Weighted clusters for a Kitaev–Heisenberg-type model on the simplex-decorated martini lattice, K = (−1, −1, −1, −1, −1), J = −0.3

Spins 1/2 with Pauli matrices σ = (X, Y, Z) sit on the infinite martini lattice with every site replaced by a fully connected group of sites, one for each of its bonds. Its 2D cell has twelve sites (A1 to A3, B1 to B6, C1 to C3), and C3(−1,0) is C3 shifted by (−1,0) cells. Each cell's 18 bonds form five symmetry classes:
class 1, K₁ = −1: x-bonds A1–B1, A3–B6; y-bonds A1–B2, A2–B4; z-bonds A2–B3, A3–B5 (making three-site paths)
class 2, K₂ = −1: x-bond B3–B4; y-bond B5–B6; z-bond B1–B2 (making dimers)
class 3, K₃ = −1: x-bond C2–C3; y-bond C1–C2; z-bond C1–C3 (making triangles)
class 4, K₄ = −1: x-bond B2–B5; y-bond B1–B3; z-bond B4–B6 (making dimers)
class 5, K₅ = −1: x-bond A2–C1; y-bond A3–C3(−1,0); z-bond A1–C2(0,−1) (making dimers)
H = Σ K σᵞᵢσᵞⱼ + J Σ σᵢ·σⱼ counts each bond once, with J = −0.3. Here γ is the bond's own axis. Bound the ground-state energy per site, e.

Bounds are rounded outwards (lower ones down, upper ones up), and a tiny safety margin can shift even round values. Unless stated otherwise, gaps and percentages come from the printed numbers.

Let k₁, k₂, k₃, k₄, k₅ be the means of ⟨σᵞσᵞ⟩ over each class and c₁, c₂, c₃, c₄, c₅ those of ⟨σ·σ⟩ over each class. Then e = −0.5 k₁ − 0.25 k₂ − 0.25 k₃ − 0.25 k₄ − 0.25 k₅ − 0.15 c₁ − 0.075 c₂ − 0.075 c₃ − 0.075 c₄ − 0.075 c₅. A symmetry that permutes the bonds' axes permutes X, Y and Z with them, by a rotation that includes time reversal if the permutation is odd. One bond is diagonal in Bell states, with levels 1.9, 0.7, −1.3, −1.3. Term by term, e ≥ −(3/2) × 1.3 = −1.9500.

Any state bounds e from above. These repeat a unit along the given cell vectors, perhaps with commuting or disjoint gates on top, so that interval arithmetic can evaluate them on the infinite lattice.
optimized unit | repeated by | e ≤
twelve unentangled spins | (1,0) (0,1) | −0.95 + 10⁻⁶
twelve spins with 18 commuting gates exp(−iθSᶻSᶻ), one a bond, in local axes | (1,0) (0,1) | −1.0904
one 12-site cluster | (1,0) (0,1) | −1.0836
one 12-site cluster joined by two 4-site gates | (1,0) (0,1) | −1.0972

For Anderson's cluster bound, spread one cell's total couplings, −6 for k₁, −3 for k₂, −3 for k₃, −3 for k₄, −3 for k₅, −1.8 for c₁, −0.9 for c₂, −0.9 for c₃, −0.9 for c₄ and −0.9 for c₅, over the matching terms in a cluster, to make an operator W. Averaged over its symmetry copies, ⟨W⟩ = 12e in the ground state, so e ≥ λ/12 for its lowest eigenvalue λ. The weights can be tuned, and other terms added with weights that cancel over equivalent places, since neither changes that average. These are five of 38 clusters tried with tuned weights, each the best trade-off of bound and simplicity in its size range, except IV, picked as a weaker contrast:
I, A1 with its three neighbours and four further sites: A1, C2(0,−1), B1, B2, C1(0,−1), C3(0,−1), B3, B5
II, A1 with its three neighbours and six further sites: A1, C2(0,−1), B1, B2, C1(0,−1), C3(0,−1), B3, B5, A2(0,−1), A3(1,−1)
III, a class-1 bond with its three neighbours and six further sites: A1, B1, B2, C2(0,−1), B3, C3(0,−1), C1(0,−1), B4, A2, B5, A2(0,−1)
IV, a class-3 bond with its three neighbours and six further sites: C2, C3, C1, A1(0,1), A3(1,0), B1(0,1), B6(1,0), B3(0,1), B4(1,0), B3(1,0), B4(0,1)
V, a class-1 bond with its three neighbours and seven further sites: A1, B1, B2, C2(0,−1), B3, C3(0,−1), C1(0,−1), B4, A2, B5, A3(1,−1), A2(0,−1)

The table has certified lower bounds on e, with the number of free weights in brackets. The gap is from a row's best bound to the best trial state's energy, relative to that energy's magnitude, 1.0972.
cluster | sites | bonds by class | equal weights | tuned weights | added pair terms | gap | seconds
I | 8 | 2+1+3+2+1 | −1.1773 | −1.1408 (2) | −1.1380 (5) | 3.7% | 0.2
II | 10 | 2+1+3+2+3 | −1.1721 | −1.1274 (4) | −1.1242 (18) | 2.5% | 1
III | 11 | 4+2+3+2+2 | −1.2029 | −1.1248 (16) | −1.1154 (90) | 1.7% | 32
IV | 11 | 2+2+3+2+2 | −1.3866 | −1.3847 (2) | −1.3159 (10) | 20% | 4
V | 12 | 4+2+3+2+3 | −1.1821 | −1.1199 (18) | not run | 2.1% | 8
On III, tuned weights close 74% of the gap from −1.2029 and added pair terms 8.9%. The 10 sites of II beat the 11 of IV by 0.1917.

Number the sites of II from 1 to 10. Each row's terms share its weight evenly.
for | terms | equal weight | mean in a ground state of that W | tuned weight
k₁ | 1–3, 1–4 | −6 | 0.613 | −6
k₂ | 3–4 | −3 | 0.249 | −3
k₃ | 2–5, 2–6 | −2 | 0.538 | −2.24
k₃ | 5–6 | −1 | 0.191 | −0.76
k₄ | 3–7, 4–8 | −3 | 0.655 | −3
k₅ | 1–2 | −1 | 0.177 | −2.28
k₅ | 5–9, 6–10 | −2 | 0.768 | −0.72
c₁ | 1–3, 1–4 | −1.8 | 0.813 | −1.8
c₂ | 3–4 | −0.9 | 0.969 | −0.9
c₃ | 2–5, 2–6 | −0.6 | 0.842 | −0.8
c₃ | 5–6 | −0.3 | 0.918 | −0.1
c₄ | 3–7, 4–8 | −0.9 | 0.881 | −0.9
c₅ | 1–2 | −0.3 | 0.763 | −0.73
c₅ | 5–9, 6–10 | −0.6 | 0.929 | −0.17
Equal weights let k₅ be 0.177 on 1–2 but 0.768 on the equivalent 5–9. Tuning gives these two terms the weights −2.3 and −0.36, and both means become 0.525 in a mixture of the tuned W's lowest states. With these rounded weights, interval Cholesky factorization proves W ≥ −13.5285, so e ≥ −1.1274.

That optimum still tells apart operators that the lattice makes equivalent. Added terms equalize the sets (a) and (b) in turn, each the best of up to four tried, using four of the 14 further free weights.
set | added terms | mean just before its turn | weight
(a) | Z₁Z₅, Z₁Z₆ | 0.255 | −0.28
(a) | X₂X₉, Y₂Y₁₀ | 0.325 | −0.09
(a) | X₆X₉, Y₅Y₁₀ | 0.366 | 0.37
(b) | X₁X₆, Y₁Y₅ | 0.277 | 0.23
(b) | X₂X₁₀, Y₂Y₉ | 0.249 | −0.12
(b) | Z₆Z₉, Z₅Z₁₀ | 0.165 | −0.11
The 14 earlier weights are now −6, −3, −2.54, −0.46, −3, −2.2, −0.8, −1.8, −0.9, −0.28, −0.62, −0.9, −0.98, 0.08. With this rounding, W ≥ −13.4999, so e ≥ −1.1250, a gain of 0.0024. With unrounded weights, the two steps bring 64% and 36% of the gain. The table's −1.1242 comes from a separate certificate, with all 18 free weights tuned to seven decimals.

The best lower bound is the table's entry for III with added pair terms, whose certificate isn't printed. So −1.1154 ≤ e ≤ −1.0972, which is 0.1472 to 0.1654 below the unentangled state's −0.95. Diagonalizing 12 sites with periods (1,0) (0,1) gives an uncertified −1.1000.
uncertified mean | optimum of cluster III | best trial state | difference × coefficient in e
k₁ | 0.4601 | 0.4590 | 0.0006
k₂ | 0.4790 | 0.4558 | 0.0058
k₃ | 0.4697 | 0.4554 | 0.0036
k₄ | 0.5355 | 0.4987 | 0.0092
k₅ | 0.5507 | 0.4928 | 0.0145
c₁ | 0.8293 | 0.8599 | −0.0046
c₂ | 0.8225 | 0.8608 | −0.0029
c₃ | 0.8224 | 0.8594 | −0.0028
c₄ | 0.8624 | 0.8943 | −0.0024
c₅ | 0.8550 | 0.8942 | −0.0029
The last column adds up to 0.0181, which differs from cluster III's gap of 0.0182 owing to rounding.

Retuning cluster III, without added terms, at other values of J gives these bounds, beside some of its uncertified means:
J | e ≥ | c₁ | c₂ | c₃ | c₄ | c₅
−0.9 | −1.9489 | 0.95 | 0.95 | 0.95 | 0.96 | 0.96
−0.7 | −1.6653 | 0.93 | 0.93 | 0.94 | 0.94 | 0.94
−0.5 | −1.3886 | 0.90 | 0.90 | 0.91 | 0.91 | 0.91
−0.1 | −0.8905 | 0.64 | 0.68 | 0.66 | 0.77 | 0.78
0.1 | −0.7338 | 0.29 | 0.25 | 0.29 | 0.40 | 0.39
0.5 | −0.7501 | −0.33 | −0.33 | −0.33 | −0.33 | −0.33
Used as a trial state at another J, the original ground state has energy e + (0.5 c₁ + 0.25 c₂ + 0.25 c₃ + 0.25 c₄ + 0.25 c₅)(J + 0.3), which can't be below that row's bound. Since e ≤ −1.0972, J = −0.1 gives 0.5 c₁ + 0.25 c₂ + 0.25 c₃ + 0.25 c₄ + 0.25 c₅ ≥ (−0.8905 + 1.0972)/0.2 ≥ 1.033 and J = −0.9 gives 0.5 c₁ + 0.25 c₂ + 0.25 c₃ + 0.25 c₄ + 0.25 c₅ ≤ (−1.9489 + 1.0972)/(−0.6) ≤ 1.420.